Is there a gap in a qubit chain with the moves 001 ↔ 010 and 011 ↔ 110?

Each site of an infinite chain has the states |0⟩, |1⟩, and H = Σhᵢ, where hᵢ acts on 3 consecutive sites as P₁ + P₂ + 2P₃, with orthogonal projectors on
P₁: |001⟩ − 2|010⟩
P₂: 2|011⟩ − 3|110⟩
P₃: the span of |100⟩, |101⟩, |111⟩
Bound Δ, the infimum of the positive spectrum over all finite defects and domain walls between zero-energy states.

All bounds are rounded outwards (lower ones down, upper ones up). The percentage width comes from the printed bounds, as does the percentage after “at least”, which is rounded down.

The moves conserve the count N(1). Up to period 3, the repeating pattern on which no term acts is 0.

Upper bounds. H maps a finite defect in such patterns only to other shapes and positions of it, and any positive level among these is at least Δ (z is the Bloch phase per step, tried at ±1). A search of hundreds of defects for low levels gave this example:
- …000 1 000… only hops, in steps of 1. On it 5H = 15 − 2z − 2z⁻¹. At z = 1 this is 11/5.

On 4 sites, h₁+h₂ splits the strings on which it acts into connected classes:
0001 0010 0100: [[1,−2,0], [−2,5,−2], [0,−2,14]]/5, characteristic polynomial 25x³ − 100x² + 81x − 2, eigenvalues 0.0255, 1.09, 2.89
0011 0101 0110 1100: [[33,−26,−30,0], [−26,182,0,0], [−30,0,65,−30], [0,0,−30,175]]/65, characteristic polynomial 845x⁴ − 5915x³ + 13301x² − 9877x + 1286, eigenvalues 0.164, 1.15, 2.81, 2.88
0111 1101 (and 2 more with this spectrum): [[30,−6], [−6,35]]/13, eigenvalues 2, 3
1000: 2
1111: 4

On 5 sites, h₁+h₂+h₃ has these lowest classes:
00001 00010 00100 01000: [[1,−2,0,0], [−2,5,−2,0], [0,−2,15,−2], [0,0,−2,14]]/5, characteristic polynomial 25x⁴ − 175x³ + 377x² − 241x + 6, eigenvalues 0.0259, 1.09, 2.53, 3.36
00011 00101 00110 01001 01010 01100 11000: [[33,−26,−30,0,0,0,0], [−26,195,0,−26,0,0,0], [−30,0,78,0,−26,−30,0], [0,−26,0,195,−26,0,0], [0,0,−26,−26,234,0,0], [0,0,−30,0,0,195,−30], [0,0,0,0,0,−30,175]]/65, eigenvalues 0.203, 1.25, 2.41, 2.55, …
00111 01011 01101 01110 11001 11010: [[163,−26,−30,0,0,0], [−26,202,0,−30,0,0], [−30,0,195,0,−30,0], [0,−30,0,195,0,−30], [0,0,−30,0,188,−26], [0,0,0,−30,−26,227]]/65, eigenvalues 2, 33/13 (×2), 45/13 (×2), 4
01111 11011 11110: [[56,−6,0], [−6,39,−6], [0,−6,61]]/13, characteristic polynomial 169x³ − 2028x² + 7907x − 9924, eigenvalues 2.75, 4.41, 4.84
10000: 2
10001 10010 10100: [[11,−2,0], [−2,15,−2], [0,−2,24]]/5, characteristic polynomial 25x³ − 250x² + 781x − 764, eigenvalues 2.03, 3.09, 4.89
10011 10101 10110 11100: [[163,−26,−30,0], [−26,312,0,0], [−30,0,195,−30], [0,0,−30,305]]/65, eigenvalues 2.16, 3.15, 4.81, 4.88
10111 11101: [[56,−6], [−6,61]]/13, eigenvalues 4, 5

A short certificate, checked exactly, is M = 0.95{h₁,h₂} + 0.05{h₂,h₃} + {h₁,h₃} + ΣᵢΣ_P aᵢ(P) g(P) Pᵢ ≥ 0, where h = Σg(P) P:
projector | g | a₁, a₂, a₃ | g − Σa
P₁ | 1 | −1.8, 1, 0.11 | 1.69
P₂ | 1 | −3.1, 1.4, 1.01 | 1.69
P₃ | 2 | 0.01, −0.1, 0.4 | 1.69
The anticommutators have total weight 1 at each distance up to 2, as in H², and farther terms commute and have products ≥ 0. So the translates of M add up to at most H² − 1.69H, and Δ ≥ 1.69.

Lower bounds. Let εₘ be the least nonzero level of m consecutive terms with open ends. Terms more than 2 apart commute, so their products are ≥ 0, and ‖h‖ ≤ 2. Squaring the block and adding its translates, as Knabe did, then gives Δ ≥ (mεₘ − 2² × 2)/(m − 2), which no length below makes positive. More flexibly, a semidefinite program makes Σᵢⱼhᵢhⱼ/(m − |i − j|) − γΣhᵢ/m + Y⊗1 − 1⊗Y ≥ 0 on the block, where Y acts on the excited states of m − 1 terms, within each class of strings that they connect. Over all translates Y cancels and only distant products are missing, so H² ≥ γH and Δ ≥ γ.
m | largest matrix | εₘ ≥ | in the class of | unknowns in Y | γ | seconds
3 | 7 | 0.0259 | 00001 | 27 | 1.97 | 0.05
4 | 13 | 0.0259 | 000001 | 86 | 2.19999 | 0.06
5 | 24 | 0.0259 | 0000001 | – | not run | 0.01
6 | 46 | 0.0259 | 00000001 | – | not run | 0.02
7 | 86 | 0.0259 | 000000001 | – | not run | 0.03
8 | 166 | 0.0259 | 0000000001 | – | not run | 0.07
9 | 314 | 0.0259 | 00000000001 | – | not run | 0.2

What mattered at m = 4. Each version of that inequality is limited by a worst block state (uncertified), whose products at distance 0, 1, … add up to about the best γ, in units of its energy. With Y = 0 it has ≈0, 1, 64, 35% of its energy on successive terms, whereas Y forces equal shares.
version | % of its energy in the leading parts of h | products by distance | γ
Y = 0 | P₁: 74, P₃: 26 | 1.259, −1.722, 0.125, ≈0 | none
no products beyond distance 2 | P₃: 89, P₁: 8, P₂: 3 | 1.889, 0.329, −0.240 | 1.97
full | P₃: 91, P₁: 9 | 1.909, 0.655, −0.364, ≈0 | 2.19999

So 2.19999 ≤ Δ ≤ 11/5, a width of under 0.001% of the upper bound. The level ε₉ ≤ 0.0260, with ≈0, ≈0, ≈0, ≈0, ≈0, ≈0, 1, 65, 34% of its energy on successive terms, lies at least 98% below Δ: the ends put it inside the bulk gap.